Testing the largest local energy for a well between two plateaus

(a) A particle on the line has H = −d²/dx² + V with V = 8 tanh⁴x − (1/4) tanh²x − 2 tanh x (ħ²/2m = 1). E₀ is its lowest energy. Put t = tanh x ∈ (−1, 1), so that t′ = 1 − t² and V = 8t⁴ − t²/4 − 2t, which tends to 39/4 on the left and 23/4 on the right. Let φ > 0 have −φ′/φ = W, where W = 3t − 1/2. Prove or refute the claim E₀ ≤ sup Hφ/φ.
(b) A particle on the line has H = −d²/dx² + V with V = 8 tanh⁴x − (1/2) tanh²x − 2 tanh x (ħ²/2m = 1). Put t = tanh x ∈ (−1, 1), so that t′ = 1 − t² and V = 8t⁴ − t²/2 − 2t, which tends to 19/2 on the left and 11/2 on the right. Let φ > 0 have −φ′/φ = W, where W = 3t. The rest is as in (a).
(c) A particle on the line has H = −d²/dx² + V with V = 8 tanh⁴x − 2 tanh²x − 2 tanh x (ħ²/2m = 1). Put t = tanh x ∈ (−1, 1), so that t′ = 1 − t² and V = 8t⁴ − 2t² − 2t, which tends to 8 on the left and 4 on the right. Let φ > 0 have −φ′/φ = W, where W = 2t − 1/2. The rest is as in (a).

Bounds are rounded outwards (lower ones down, upper ones up). Gaps and percentages come from the rounded numbers as printed.

(a) The local energy is U = Hφ/φ = V + W′ − W². Here
  W′ = 3 − 3t² and W² = 9t² − 3t + 1/4
  U = 8t⁴ − 49t²/4 + t + 11/4
  45/16 − U = −8t⁴ + 49t²/4 − t + 1/16 = 4(t − 1/8)² + 8t²(t + 1)(1 − t) + t²/4 ≥ 0
so sup U ≤ 45/16 < 2.813. As W runs from −7/2 to 5/2, φ decays and its energy is an average of U, and the claim is true.

The other half of Barta's inequality, E₀ ≥ inf U, holds for any other W too, and needs no decay. With W = kt³ + bt + a, U = −k²t⁶ + (−2bk − 3k + 8)t⁴ − 2akt³ + (−b² − b + 3k − 1/4)t² − (2ab + 2)t + b − a², and inf U is largest near a = −0.541, b = 1.51 and k = 0.908. For W = 9t³/10 + 3t/2 − 1/2,
  W′ = −27t⁴/10 + 6t²/5 + 3/2 and W² = 81t⁶/100 + 27t⁴/10 − 9t³/10 + 9t²/4 − 3t/2 + 1/4
  U = −81t⁶/100 + 13t⁴/5 + 9t³/10 − 13t²/10 − t/2 + 5/4
  U − 23/25 = (t − 1/2)²[(t + 2/3)²[(t + 1)(27/25 − 81t/100) + 73/80] + (191t/600 + 1453/3600)] + (37/4800)(t + 1)² ≥ 0
so E₀ ≥ 23/25 = 0.92.

Upper bound. Take ψ = χ = e^(x/2) sech²x, so that ψ′/χ = 1/2 − 2t. Averaging over the normalized χ², (n + 4)⟨tⁿ⁺¹⟩ = n⟨tⁿ⁻¹⟩ + ⟨tⁿ⟩, so ⟨t⟩ = 1/4, ⟨t²⟩ = 1/4 and ⟨t⁴⟩ = 1/8. Then
  kinetic = ⟨4t² − 2t + 1/4⟩ = 1 − 1/2 + 1/4 = 3/4
  potential = ⟨8t⁴ − t²/4 − 2t⟩ = 1 − 1/16 − 1/2 = 7/16
and E₀ ≤ 3/4 + 7/16 = 19/16 < 1.188.

So 0.920 ≤ E₀ ≤ 1.188, a gap of 15% of the zero-point energy (1.80). Numerically (uncertified) E₀ ≈ 1.1623. On the same scale the lower bound misses it by 13%, and the upper bounds 2.813 and 1.188 by 92% and 1.4%.

(b) Here
  W′ = 3 − 3t² and W² = 9t²
  U = 8t⁴ − 25t²/2 − 2t + 3
  37/12 − U = −8t⁴ + 25t²/2 + 2t + 1/12 = (t + 1/12)²[(t + 1)(28/3 − 8t) + 383/144] + (49/144)(t − 1/84)² ≥ 0
so sup U ≤ 37/12 < 3.084. As W runs from −3 to 3, φ decays and its energy is an average of U, and the claim is true.

With W = kt³ + bt + a, U = −k²t⁶ + (−2bk − 3k + 8)t⁴ − 2akt³ + (−b² − b + 3k − 1/2)t² − (2ab + 2)t + b − a², and inf U is largest near a = −0.550, b = 1.47 and k = 0.911. For W = t³ + 17t/12 − 1/2,
  W′ = −3t⁴ + 19t²/12 + 17/12 and W² = t⁶ + 17t⁴/6 − t³ + 289t²/144 − 17t/12 + 1/4
  U = −t⁶ + 13t⁴/6 + t³ − 133t²/144 − 7t/12 + 7/6
  U − 41/48 = (t − 1/2)²(t + 1)[(t + 2/3)²(4/3 − t) + (t/12 + 71/108)] + 5t²/36 ≥ 0
so E₀ ≥ 41/48 > 0.854.

Upper bound. Take ψ = χ = e^(x/2) sech²x, so that ψ′/χ = 1/2 − 2t. Averaging over the normalized χ², (n + 4)⟨tⁿ⁺¹⟩ = n⟨tⁿ⁻¹⟩ + ⟨tⁿ⟩, so ⟨t⟩ = 1/4, ⟨t²⟩ = 1/4 and ⟨t⁴⟩ = 1/8. Then
  kinetic = ⟨4t² − 2t + 1/4⟩ = 1 − 1/2 + 1/4 = 3/4
  potential = ⟨8t⁴ − t²/2 − 2t⟩ = 1 − 1/8 − 1/2 = 3/8
and E₀ ≤ 3/4 + 3/8 = 9/8 = 1.125.

So 0.854 ≤ E₀ ≤ 1.125, a gap of 15% of the zero-point energy (1.78). Numerically (uncertified) E₀ ≈ 1.0996. On the same scale the lower bound misses it by 14%, and the upper bounds 3.084 and 1.125 by 111% and 1.4%.

(c) Here
  W′ = 2 − 2t² and W² = 4t² − 2t + 1/4
  U = 8t⁴ − 8t² + 7/4
  7/4 − U = 8t² − 8t⁴ = 8t²(1 − t²) ≥ 0
so sup U ≤ 7/4 = 1.75. As W runs from −5/2 to 3/2, φ decays and its energy is an average of U, and the claim is true.

With W = kt³ + bt + a, U = −k²t⁶ + (−2bk − 3k + 8)t⁴ − 2akt³ + (−b² − b + 3k − 2)t² − (2ab + 2)t + b − a², and inf U is largest near a = −0.431, b = 1.01 and k = 1.30. For W = 6t³/5 + t − 1/2,
  W′ = −18t⁴/5 + 13t²/5 + 1 and W² = 36t⁶/25 + 12t⁴/5 − 6t³/5 + t² − t + 1/4
  U = −36t⁶/25 + 2t⁴ + 6t³/5 − 2t²/5 − t + 3/4
  U − 7/20 = −36t⁶/25 + 2t⁴ + 6t³/5 − 2t²/5 − t + 2/5 = (t − 1/2)²[(t + 1)[(36/25)(t + 1/2)²(1 − t) + (6/5 − 4t/25)] + 4/105] + (529/2100)(t − 1/23)² ≥ 0
so E₀ ≥ 7/20 = 0.35.

Upper bound. Take ψ = χ = e^(x/2) (sech x)^(7/4), so that ψ′/χ = 1/2 − 7t/4. Averaging over the normalized χ², (n + 7/2)⟨tⁿ⁺¹⟩ = n⟨tⁿ⁻¹⟩ + ⟨tⁿ⟩, so ⟨t⟩ = 2/7, ⟨t²⟩ = 2/7 and ⟨t⁴⟩ = 12/77. Then
  kinetic = ⟨49t²/16 − 7t/4 + 1/4⟩ = 7/8 − 1/2 + 1/4 = 5/8
  potential = ⟨8t⁴ − 2t² − 2t⟩ = 96/77 − 4/7 − 4/7 = 8/77
and E₀ ≤ 5/8 + 8/77 = 449/616 < 0.73.

So 0.35 ≤ E₀ ≤ 0.73, a gap of 22% of the zero-point energy (1.69). Numerically (uncertified) E₀ ≈ 0.686. On the same scale the lower bound misses it by 20%, and the upper bounds 1.75 and 0.73 by 63% and 2.6%.